Two-sided bounds on the π ionization energies of 4-pyrone

4-Pyrone, C₅H₄O₂, is the planar ring O–CH–CH–C(O)–CH–CH, numbered 1 to 6 in that order, with O7 on C4. The ring atoms lie on a circle in the yz plane, with z pointing from its centre to O1 and numbers increasing from +z towards +y, and outside bonds are radial. Its bonds, and their symmetric copies, are O1–C2 = 1.34, C2–C3 = 1.36, C3–C4 = 1.47, C4–O7 = 1.23 and C–H = 1.09 Å. Ĥ is the Coulomb Hamiltonian of 8 π electrons (42 more are frozen) in 7 orbitals: π₁² π₂² π₃² π₄² of Hartree–Fock (RHF) in cc-pVDZ, and the 3 virtual π combinations closest to the STO-3G space. Its rounded integrals define a finite-basis problem, not the continuum one. Energies are in eV, with totals counted from E(RHF) = −341.382 Eh. The Fock levels are π₁ −18.23 (66% on O1), π₂ −14.39 (44% on O7), π₃ −10.91 (26% each on C2 and C6), π₄ −9.59 (27% on O7), π₅ 4.87 (28% on C4), π₆ 6.09 (26% each on C3 and C5) and π₇ 11.25 (34% on C4). Percentages are uncertified weights of orbitals on atoms and, below, of vectors in excitations i → a of the RHF determinant (only the largest are listed).

ψ is the lowest of 260 ¹A₁ states (in C₂v). Bound the vertical ionization energies I₁ ≤ I₂ ≤ …, counted within each symmetry, to ²B₁ and ²A₂ states of C₅H₄O₂⁺ in the same orbitals, with trial spaces of up to n + 1 holes and n particles (1h, 2h1p, …) and sharp floors under higher levels. Bounds are rounded outwards. Widths are taken from the printed bounds; other table entries, intermediate steps and diagnostics use unrounded values.

As exceptions, the intervals for I + ε and comparisons between bounds come from the printed numbers. In the tables, the Ritz value θ₁ is an upper bound, and so is rounded up.

A converged Temple bound fixes ψ's energy at −2.0028. Counted from there, Ritz values θ_j are upper bounds on I_j. Let W be the Gram matrix of their residuals, with W₁₁ = σ₁². Let β_m be level m + 1, rounded down after an untimed diagonalization and proved by a Cholesky factorization, so that I_(m+1) ≥ β_m. If θ_m < β_m, the eigenvalues of the m×m matrix θ_j δ_jk − W_jk/√((β_m − θ_j)(β_m − θ_k)) are lower bounds on I₁ to I_m (Lehmann; Temple for m = 1).

²B₁ has 404 states, beginning with 86% π₄ hole, 63% π₂ hole, 24% π₄² → π₅ and 43% π₁ hole, and β₁ = 12.73, β₂ = 15.45 and β₃ = 16.53. The bare π₄ hole has θ = 9.586 + 2.003, and 31% of its variance is from 2h1p terms; its largest part is 10% π₃² π₄ → π₆². At 3h2p, θ₁ = 9.270, θ₂ = 13.073, W₁₁ = 5.791, W₂₂ = 9.682 and |W₁₂| = 0.5698. Temple gives I₁ ≥ 9.270 − 5.791/(12.73 − 9.270) ≈ 7.59. For m = 2 the diagonal is 9.270 − 5.791/6.180 = 8.33 and 13.073 − 9.682/2.377 = 9.00, and the coupling 0.5698/√(6.180×2.377) = 0.149, so I₁ ≥ 8.30 and I₂ ≥ 9.03.
space | size | ms | θ₁ | σ₁ | I₁ ≥ (m = 1) | I₁ ≥ (m = 2) | I₁ ≥ (m = 3) | I₂ without β₁
1h | 3 | 2 | 11.59 | 6.90 | −30.09 | – | – | ≤ 16.40
2h1p | 29 | 2 | 10.61 | 5.93 | −5.97 | −12.61 | – | [3.64, 14.23]
3h2p | 127 | 4 | 9.27 | 2.41 | 7.59 | 8.30 | −16.24 | [9.03, 13.08]
4h3p | 277 | 9 | 9.16 | 1.52 | 8.50 | 8.77 | 8.83 | [12.20, 12.78]
5h4p | 375 | 15 | 9.112 | 0.348 | 9.078 | 9.092 | 9.095 | [12.686, 12.735]
6h5p | 401 | 18 | 9.1102 | 0.141 | 9.1046 | 9.1070 | 9.1074 | [12.7268, 12.7317]
At 6h5p, m = 3 is 2.0 times as tight as Temple. At 3h2p, m = 3 is 15 times looser than Temple.

²A₂ has 380 states, beginning with 86% π₃ hole, 49% π₄² → π₆, 48% π₃ π₄ → π₅ and 26% π₃² → π₆, and β₁ = 15.67, β₂ = 16.40 and β₃ = 18.61. The bare π₃ hole has θ = 10.914 + 2.003, and 17% of its variance is from 2h1p terms; its largest part is 11% π₂² π₃ → π₅². At 2h1p, Temple gives I₁ ≥ 12.384 − 5.839²/(15.67 − 12.384) ≈ 2.0.
space | size | ms | θ₁ | σ₁ | I₁ ≥ (m = 1) | I₁ ≥ (m = 2) | I₁ ≥ (m = 3)
1h | 1 | 1 | 12.92 | 6.10 | −0.59 | – | –
2h1p | 23 | 2 | 12.39 | 5.84 | 2.01 | – | −68.28
3h2p | 117 | 3 | 10.98 | 2.10 | 10.04 | – | 5.51
4h3p | 263 | 9 | 10.89 | 1.45 | 10.45 | 10.49 | 10.61
5h4p | 357 | 15 | 10.847 | 0.307 | 10.826 | 10.827 | 10.833
6h5p | 379 | 16 | 10.8446 | 0.0928 | 10.8427 | 10.8430 | 10.8434
At 6h5p, m = 3 is 1.6 times as tight as Temple. At 2h1p, m = 3 is 7.8 times looser than Temple.

The best bounds, including those from β, compare with Koopmans' theorem (ε is the Fock level, as rounded) as follows, for the distinct tabulated levels enclosed to within 2 eV:
state | largest part | I | width/I | Koopmans' −ε | I + ε
1 ²B₁ | 86% π₄ hole | [9.1074, 9.1102] | 0.031% | 9.59 | [−0.4826, −0.4798]
1 ²A₂ | 86% π₃ hole | [10.8434, 10.8446] | 0.011% | 10.91 | [−0.0666, −0.0654]
2 ²B₁ | 63% π₂ hole | [12.73, 12.7317] | 0.013% | 14.39 | [−1.6600, −1.6583]